Density-matrix bounds for guanidine (CH₅N₃) as it twists about C–N2, (4e, 4o)

The model geometry is C1, with these bond lengths in Å: C–N1 1.38; C–N2 1.39; C–N3 1.27; N1–H1 1.01; N1–H2 1.01; N2–H3 1.01; N2–H4 1.01; N3–H5 1.01. Angles: N2–C–N1 114°, N3–C–N1 119°, H1–N1–C 116°, H2–N1–C 112°, H3–N2–C 117°, H4–N2–C 116°, H5–N3–C 114°. Dihedrals: N2–C–N1–H1 32°, N3–C–N1–H1 −148°, H2–N1–C–N2 166°, H3–N2–C–N1 22°, H4–N2–C–N1 161°, H5–N3–C–N1 −175°. From there the two halves turn rigidly about C–N2, until the dihedral N1–C–N2–H3 is θ = 0°, 30°, 60°, 90°, 120°, 150° and 180°. At each point H is the Coulomb Hamiltonian of 4 electrons in the 4 natural orbitals of a singlet CASSCF/6-31G solution, with 14 inner orbitals kept full. This finite model is defined by its integrals in double precision, and its lower bounds say nothing about the continuum.

Orbitals at 30° (main atomic weights):
1: σ(C–N2); N2 2p 49%, C 2p 29%
2: π(C–N3); N3 2p 65%, C 2p 31%
3: π*(C–N3); C 2p 52%, N3 2p 34%
4: σ*(C–N2); C 2p 31%, N2 2p 29%, C 2s 22%

E(θ) is H's lowest singlet eigenvalue, in millihartree (mEh) from −204.026 hartree. The correlation energy will mean its depth below the restricted Hartree–Fock solution of H that is reached from Φ, the closed-shell determinant of these orbitals with most weight in that state. How do the lower bounds hold up along this path, and do MP2 or coupled cluster fall below them?

Energy bounds are rounded outwards (lower ones down, upper ones up), and MP2, CCSD and CCSD(T) energies towards E. The bounds' gaps, and the percentages that follow, come from the printed numbers, and are rounded up where marked ≤.

⟨H⟩ is linear in the one- and two-electron density matrices (the moments), so its minimum under conditions that every state obeys is a lower bound, here certified in interval arithmetic. The minimizing moments are called the optimum. With annihilators a, occupations n = a†a and their total N, ⟨B†B⟩ ≥ 0 for any linear combination B of monomials aa (D), a†a† (Q) or a†a (G). For aaa (T1) or a†aa (T2), the three-electron terms cancel in ⟨B†B + BB†⟩ ≥ 0. The moments are spin-invariant, and obey the sum rules ⟨X(N − 4)⟩ = ⟨XS_z⟩ = 0 for X = 1 or a†a.

Full CI gives the trial state Ψ, which is numerically exact, so the gaps below are the lower bounds' own slack.
θ | natural occupations | weight of Φ | correlation energy | E ≤
0° | 1.98 1.94 0.06 0.02 | 0.96 | 43.7 | −39.638
30° | 1.98 1.94 0.06 0.02 | 0.96 | 43.2 | −43.564
60° | 1.98 1.93 0.07 0.02 | 0.96 | 44.8 | −41.894
90° | 1.98 1.92 0.08 0.02 | 0.96 | 47.1 | −36.184
120° | 1.98 1.92 0.08 0.02 | 0.95 | 47.6 | −32.576
150° | 1.98 1.93 0.07 0.02 | 0.96 | 45.7 | −34.083
180° | 1.98 1.94 0.06 0.01 | 0.96 | 43.5 | −37.384

Lower bounds, with each gap as a share of the correlation energy:
θ | DQ | DQG | DQG+T1 | DQG+T1+T2
0° | −55.82 (37%) | −40.865 (2.8%) | −39.657 (0.043%) | −39.639 (≤ 0.0023%)
30° | −58.77 (35%) | −44.761 (2.8%) | −43.582 (0.042%) | −43.565 (≤ 0.0024%)
60° | −57.88 (36%) | −43.225 (3.0%) | −41.916 (0.049%) | −41.896 (≤ 0.0045%)
90° | −53.38 (37%) | −37.647 (3.1%) | −36.211 (0.057%) | −36.186 (≤ 0.0043%)
120° | −50.03 (37%) | −34.063 (3.1%) | −32.604 (0.059%) | −32.578 (≤ 0.0043%)
150° | −50.59 (36%) | −35.461 (3.0%) | −34.107 (0.053%) | −34.085 (≤ 0.0044%)
180° | −52.70 (35%) | −38.600 (2.8%) | −37.403 (0.044%) | −37.386 (≤ 0.0046%)
mean seconds | 0.02 | 0.04 | 0.04 | 0.1

Next is the DQG optimum, uncertified. An eigenvalue is the least value of a condition's mean square over B with coefficients of norm 1 (– if above −10⁻⁵).
θ | DQG gap | largest difference from Ψ's occupations | T1 eigenvalue | T2 eigenvalue | gap closed by T1
0° | 1.227 | 0.0008 | −0.0019 | −0.0034 | 98%
30° | 1.197 | 0.0008 | −0.0019 | −0.0034 | 98%
60° | 1.331 | 0.0009 | −0.0020 | −0.0035 | 98%
90° | 1.463 | 0.0010 | −0.0021 | −0.0037 | 98%
120° | 1.487 | 0.0010 | −0.0021 | −0.0037 | 98%
150° | 1.378 | 0.0009 | −0.0020 | −0.0035 | 98%
180° | 1.216 | 0.0008 | −0.0019 | −0.0034 | 98%

At 30°, Ψ has the leading weights |2200⟩ 0.962, |2020⟩ 0.030, |0202⟩ 0.0069 (digits are occupations of that point's natural orbitals, in order). The DQG optimum violates T1, for example on orbitals 1 [σ(C–N2)], 2 [π(C–N3)], 3 [π*(C–N3)] and 4 [σ*(C–N2)]. Take B₁ = a₄↑a₂↓a₂↑ and B₂ = a₃↑a₂↑a₁↓ (braces are anticommutators).
rounded mean of | Ψ | DQG
{B₁†, B₁} = n₂↑n₂↓n₄↑ + (1−n₂↑)(1−n₂↓)(1−n₄↑) = 1 − n₂↑ − n₂↓ − n₄↑ + n₂↑n₂↓ + n₂↑n₄↑ + n₂↓n₄↑ | 0.0373 | 0.0364
{B₂†, B₂} = n₁↓n₂↑n₃↑ + (1−n₁↓)(1−n₂↑)(1−n₃↑) | 0.0003 | 0.0000
{B₁†, B₂} = −[n₂↑ + (1−n₂↑)]a†₂↓a†₄↑a₃↑a₁↓ = −a†₂↓a†₄↑a₃↑a₁↓ | −0.0032 | −0.0047
In the last column B₂ has a mean square of about zero, which by Cauchy–Schwarz leaves no room for such a cross term. For B = B₁ + 5B₂, ⟨B†B + BB†⟩ = 0.0364 + 25×0.0000 − 10×0.0047 = −0.0106, against 0.0128 in Ψ. Alone, this 2×2 block gives E ≥ −44.145, closing 51% of the gap.

At 120°, where the DQG gap is largest in mEh, Ψ has the leading weights |2200⟩ 0.954, |2020⟩ 0.038, |0202⟩ 0.0069. The DQG optimum violates T1, for example on orbitals 1 [σ(C–N2)], 2 [π(C–N3)], 3 [π*(C–N3)] and 4 [σ*(C–N2)]. Take B₁ = a₃↓a₃↑a₁↑ and B₂ = a₄↓a₃↑a₂↑.
rounded mean of | Ψ | DQG
{B₁†, B₁} = n₁↑n₃↑n₃↓ + (1−n₁↑)(1−n₃↑)(1−n₃↓) = 1 − n₁↑ − n₃↑ − n₃↓ + n₁↑n₃↑ + n₁↑n₃↓ + n₃↑n₃↓ | 0.0444 | 0.0436
{B₂†, B₂} = n₂↑n₃↑n₄↓ + (1−n₂↑)(1−n₃↑)(1−n₄↓) | 0.0005 | 0.0000
{B₁†, B₂} = [n₃↑ + (1−n₃↑)]a†₁↑a†₃↓a₄↓a₂↑ = a†₁↑a†₃↓a₄↓a₂↑ | 0.0043 | 0.0058
In the last column B₂ has a mean square of about zero, which by Cauchy–Schwarz leaves no room for such a cross term. For B = B₁ − 5B₂, ⟨B†B + BB†⟩ = 0.0436 + 25×0.0000 − 10×0.0058 = −0.0144, against 0.0139 in Ψ. Alone, this 2×2 block gives E ≥ −33.635, closing 29% of the gap.

At 180°, Ψ has the leading weights |2200⟩ 0.961, |2020⟩ 0.031, |0202⟩ 0.0069. The DQG optimum violates T1, for example on orbitals 1 [σ(C–N2)], 2 [π(C–N3)], 3 [π*(C–N3)] and 4 [σ*(C–N2)]. Take B₁ = a₄↑a₂↓a₂↑ and B₂ = a₃↑a₂↑a₁↓.
rounded mean of | Ψ | DQG
{B₁†, B₁} = n₂↑n₂↓n₄↑ + (1−n₂↑)(1−n₂↓)(1−n₄↑) = 1 − n₂↑ − n₂↓ − n₄↑ + n₂↑n₂↓ + n₂↑n₄↑ + n₂↓n₄↑ | 0.0378 | 0.0369
{B₂†, B₂} = n₁↓n₂↑n₃↑ + (1−n₁↓)(1−n₂↑)(1−n₃↑) | 0.0003 | 0.0000
{B₁†, B₂} = −[n₂↑ + (1−n₂↑)]a†₂↓a†₄↑a₃↑a₁↓ = −a†₂↓a†₄↑a₃↑a₁↓ | −0.0032 | −0.0048
In the last column B₂ has a mean square of about zero, which by Cauchy–Schwarz leaves no room for such a cross term. For B = B₁ + 5B₂, ⟨B†B + BB†⟩ = 0.0369 + 25×0.0000 − 10×0.0048 = −0.0111, against 0.0133 in Ψ. Alone, this 2×2 block gives E ≥ −37.993, closing 50% of the gap.

MP2, CCSD (iterated from the CISD amplitudes) and CCSD(T) are floating-point values for the same H, on the restricted Hartree–Fock solution that Φ relaxes to. A value below a lower bound is marked with the first rung that shows it. Unmarked values lie above E.
θ | HOMO–LUMO gap (hartree) | MP2 | CCSD | CCSD(T)
0° | 0.73 | −23.1 | −39.627 | −39.640 < DQG+T1+T2
30° | 0.73 | −27.3 | −43.556 | −43.567 < DQG+T1+T2
60° | 0.72 | −24.7 | −41.885 | −41.898 < DQG+T1+T2
90° | 0.70 | −17.8 | −36.168 | −36.188 < DQG+T1+T2
120° | 0.70 | −13.9 | −32.557 | −32.579 < DQG+T1+T2
150° | 0.71 | −16.4 | −34.070 | −34.086 < DQG+T1+T2
180° | 0.73 | −20.9 | −37.375 | −37.387 < DQG+T1+T2
CCSD(T) is below this H's exact energy at 0°, 30°, 60°, 90°, 120°, 150° and 180°, at 30° by at least −43.565 − (−43.567) = 0.002 mEh (0.0046% of the correlation energy).

One point's lower bound and another's upper bound enclose E(120°) − E(30°), which the trial energies put at 10.988.
conditions | at least | at most | width over that
DQG | −34.063 − (−43.564) = 9.501 | −32.576 − (−44.761) = 12.185 | 24%
DQG+T1 | −32.604 − (−43.564) = 10.96 | −32.576 − (−43.582) = 11.006 | 0.42%
DQG+T1+T2 | −32.578 − (−43.564) = 10.986 | −32.576 − (−43.565) = 10.989 | 0.027%
DQG proves that 30° is the lowest of these points in this orbital space, whereas DQ cannot rule out 0°, 60°, 90°, 120°, 150° or 180°.